Weighted cluster bounds for the spinless t–V model on the dice lattice at n = 1/2

Spinless fermions move on an infinite two-dimensional lattice with sites A, B and C in each cell. Each cell's bonds, with the far end's cell offset in brackets, are A–B, B–A(1,0), C–A(1,0), B–A(0,1), C–A(0,1), C–A(1,1). Coordination numbers are 6 for A, and 3 for B and C.

  H = Σ_bonds [−t T_ij + V q_i q_j],

with T_ij = c†_i c_j + h.c. and q_i = n_i − ½. Here t = 1 and V = −1. There are n = 1/2 fermions per site, or 3/2 per cell, and e is the ground-state energy per site. How well do clusters of 2 to 14 sites bound e from below?

Bounds are rounded outwards (lower ones down, upper ones up), and a tiny safety margin can shift even round values. Unless stated otherwise, gaps and percentages come from the printed numbers.

Single bonds. First write H as a sum of two-site operators h.
  6 per cell (1 = A, 2 = B): h = −T_12 − q_1 q_2. With N = 0 to 2 fermions the lowest levels are −0.25, −0.75 and −0.25.
The minima add, so e ≥ 6 × (−0.75)/3 = −1.5000.

Upper bounds come from trial states. Uncorrelated sites, filled at random, have energy 0. A Hartree–Fock state in a tripled cell (densities that differ by up to 0.43 on equivalent sites) gives e ≤ −0.6811. Separate strips holding 8/9 of the bonds, in matrix-product states of bond dimension 50, give e ≤ −0.6469. Large domains of trial states with densities 1/3 and 2/3 give e ≤ −0.7055. A gap is the distance from a lower bound to −0.7055, relative to the energy 0.7055 gained over the uncorrelated sites.

Anderson's clusters. Averaging a ground state over the lattice's symmetries keeps its energy and gives equivalent terms equal means. The equivalent sites are B ~ C. So if a cluster operator h has the same total coefficient, for each type of term, as one cell of H, then 3e = ⟨h⟩, which is at least the lowest level λ of h over all sectors of particle number. Particle–hole symmetry makes a chemical potential unnecessary. A cluster's means refer to the lowest state of h, or to a mixture if there are several. The table gives the lower bound on e when each total is shared equally, and when the shares are optimized. Sites are named by position, so B10 is site B of cell (1,0).
row | sites | shape | bonds | largest sector | equal weights | optimized | gap | seconds
(a) | B00 C00 A01 | path | 2 | 3 | −1.1862 | −1.1862 | 68% | <0.1
(b) | A00 B00 A01 | path | 2 | 3 | −1.1862 | −1.1862 | 68% | <0.1
(c) | B00 C00 A01 A10 | 4-ring | 4 | 6 | −1.0001 | −1.0001 | 42% | <0.1
(d) | A00 B00 A01 A10 | star | 3 | 6 | −1.0352 | −1.0352 | 47% | <0.1
(e) | B00 C00 A01 B01 A10 | 4-ring, one dangling site | 5 | 10 | −0.9766 | −0.9389 | 33% | <0.1
(f) | A00 B00 C00 A01 A10 | 4-ring, one dangling site | 5 | 10 | −0.9766 | −0.9389 | 33% | <0.1
(g) | B00 C00 A01 B01 A10 A11 | two 4-rings | 7 | 20 | −0.9516 | −0.9114 | 29% | <0.1
(h) | A00 B00 C00 A01 A10 A11 | 4-ring, two dangling sites | 6 | 20 | −0.9686 | −0.9379 | 33% | <0.1
(i) | B00 C00 A01 B01 A10 B10 A11 | three 4-rings | 9 | 35 | −0.9217 | −0.9032 | 28% | <0.1
(j) | A00 B00 C00 A01 B01 A10 A11 | two 4-rings, one dangling site | 8 | 35 | −0.9420 | −0.9075 | 29% | 0.1
(k) | B00 C00 A01 B01 C01 A10 B10 A11 | three 4-rings, one dangling site | 10 | 70 | −0.9011 | −0.8780 | 24% | 0.1
(l) | A00 B00 C00 A01 B01 A02 A10 A11 | two 4-rings, two dangling sites | 9 | 70 | −0.9414 | −0.9044 | 28% | 0.1
(m) | B00 C00 A01 B01 C01 A02 A10 B10 A11 | four 4-rings | 12 | 126 | −0.8881 | −0.8600 | 22% | 0.3
(n) | A01 B01 C01 A02 C10 A11 B11 A12 A21 | three 4-rings, one dangling site | 11 | 126 | −0.9173 | −0.8685 | 23% | 0.4
(o) | B01 C01 A02 B02 C10 A11 B11 C11 A12 A21 | five 4-rings | 14 | 252 | −0.8559 | −0.8396 | 19% | 0.2
(p) | C00 A01 B01 C01 A02 A10 B10 C10 A11 B11 | three 4-rings, two dangling sites | 12 | 252 | −0.8921 | −0.7902 | 12% | 0.4
(q) | B01 C01 A02 B02 C02 A03 C10 A11 B11 C11 A12 A21 | six 4-rings | 17 | 924 | −0.8585 | −0.8134 | 15% | 2
(r) | C00 A01 B01 C01 A02 A10 B10 C10 A11 B11 A12 A20 | five 4-rings | 16 | 924 | −0.8915 | −0.7820 | 11% | 1
(s) | B01 C01 A02 B02 C02 C10 A11 B11 C11 A12 B12 A21 B21 A22 | seven 4-rings, one dangling site | 20 | 3432 | −0.8305 | −0.7802 | 11% | 7
(t) | B00 C00 A01 B01 C01 A02 A10 B10 C10 A11 B11 A12 A20 A21 | seven 4-rings | 20 | 3432 | −0.8695 | −0.7765 | 10% | 8
With equal weights (l), (n), (p), (q), (r) and (t) each lose to some smaller cluster. Optimized, (p) with 10 sites beats every equal-weight row. At equal size, optimized (p) beats (o) and (r) beats (q) despite having fewer bonds.

Number the sites as listed, from 1. Row (e) has bonds 13 15 23 25 34. Its optimized weights round to
  h = −2.97(T_13 + T_23)/2 − 1.87(T_15 + T_25)/2 − 1.16 T_34 − 2.84(q_1 q_3 + q_2 q_3)/2 − 1.16(q_1 q_5 + q_2 q_5)/2 − 2 q_3 q_4.
With 0, 1, 2, … fermions the lowest levels are about −1.50, −2.818, −2.816, −2.816, −2.818, −1.50. The proved minimum gives e ≥ −2.8181/3 ≥ −0.9394. A separate certificate, not shown, has less rounded coefficients, and its own minimum over all particle numbers gives −0.9389.

Row (g) has bonds 13 15 23 25 26 34 46. Its optimized weights round to
  h = −1.75(T_13 + T_34)/2 − 1.11(T_15 + T_46)/2 − 1.39 T_23 − 1.75(T_25 + T_26)/2 − 2.08(q_1 q_3 + q_3 q_4)/2 − 0.68(q_1 q_5 + q_4 q_6)/2 − 1.15 q_2 q_3 − 2.09(q_2 q_5 + q_2 q_6)/2.
The levels are about −1.50, −2.56, −2.734, −2.734, −2.734, −2.56, −1.50. The proved minimum gives e ≥ −2.7345/3 = −0.9115. A separate certificate with less rounded coefficients gives −0.9114.

Row (m) has bonds 13 17 23 27 29 34 46 49 56 59 78 89. In its certificate, h is the sum over rows of the coefficient times the average of the operators.
operators | equal share | mean at equal shares (uncertified) | optimized coefficient, rounded
T_ij, total −6:
  T_13 | 1/12 | 0.45 | −0.24
  T_17 | 1/12 | 0.64 | −0.22
  T_23 | 1/12 | 0.49 | −0.49
  T_27 | 1/12 | 0.29 | −0.5
  T_29 | 1/12 | 0.49 | −0.97
  T_34 | 1/12 | 0.54 | −0.39
  T_46 | 1/12 | 0.45 | −0.31
  T_49 | 1/12 | 0.39 | −0.93
  T_56 | 1/12 | 0.65 | −0.18
  T_59 | 1/12 | 0.37 | −0.71
  T_78 | 1/12 | 0.58 | −0.31
  T_89 | 1/12 | 0.45 | −0.75
q_i q_j, total −6:
  q_1 q_3 | 1/12 | −0.02 | −0.24
  q_1 q_7 | 1/12 | −0.09 | −0.28
  q_2 q_3 | 1/12 | −0.04 | −0.58
  q_2 q_7 | 1/12 | 0.01 | −0.39
  q_2 q_9 | 1/12 | −0.05 | −1.03
  q_3 q_4 | 1/12 | −0.06 | −0.51
  q_4 q_6 | 1/12 | −0.02 | −0.21
  q_4 q_9 | 1/12 | −0.02 | −1.02
  q_5 q_6 | 1/12 | −0.08 | 0
  q_5 q_9 | 1/12 | −0.01 | −0.67
  q_7 q_8 | 1/12 | −0.07 | −0.23
  q_8 q_9 | 1/12 | −0.02 | −0.84
The levels are about −1.50, −2.28, −2.48, −2.581, −2.579, −2.579, −2.581, −2.48, −2.28, −1.50. The proved minimum gives e ≥ −2.5809/3 = −0.8603. A separate certificate with less rounded coefficients gives −0.8600. Equal weights let ⟨T_56⟩ exceed ⟨T_27⟩ by 0.36, and the optimum brings both to about 0.45.

Reweighting (m) gains 0.0281, or 15% of its gap at equal weights. By the unrounded bounds of separate runs, reweighting only T_ij gives 74% of that gain and only q_i q_j gives 37%.

The gap 0.1545 of (m) splits among the terms of H by the difference of their uncertified means:
term | coefficient per site | mean in the bound | in the best trial state | part of the gap
T_ij | −2 | 0.4544 | 0.3621 | 0.185
q_i q_j | −2 | −0.0245 | −0.0093 | −0.030

Result: −0.7765 ≤ e ≤ −0.7055, a gap of 10%. The lower bound comes from row (t), by a separate certificate that is not shown. The best single-domain mean-field energy found, −0.6811, is too high by 0.0244 to 0.0954.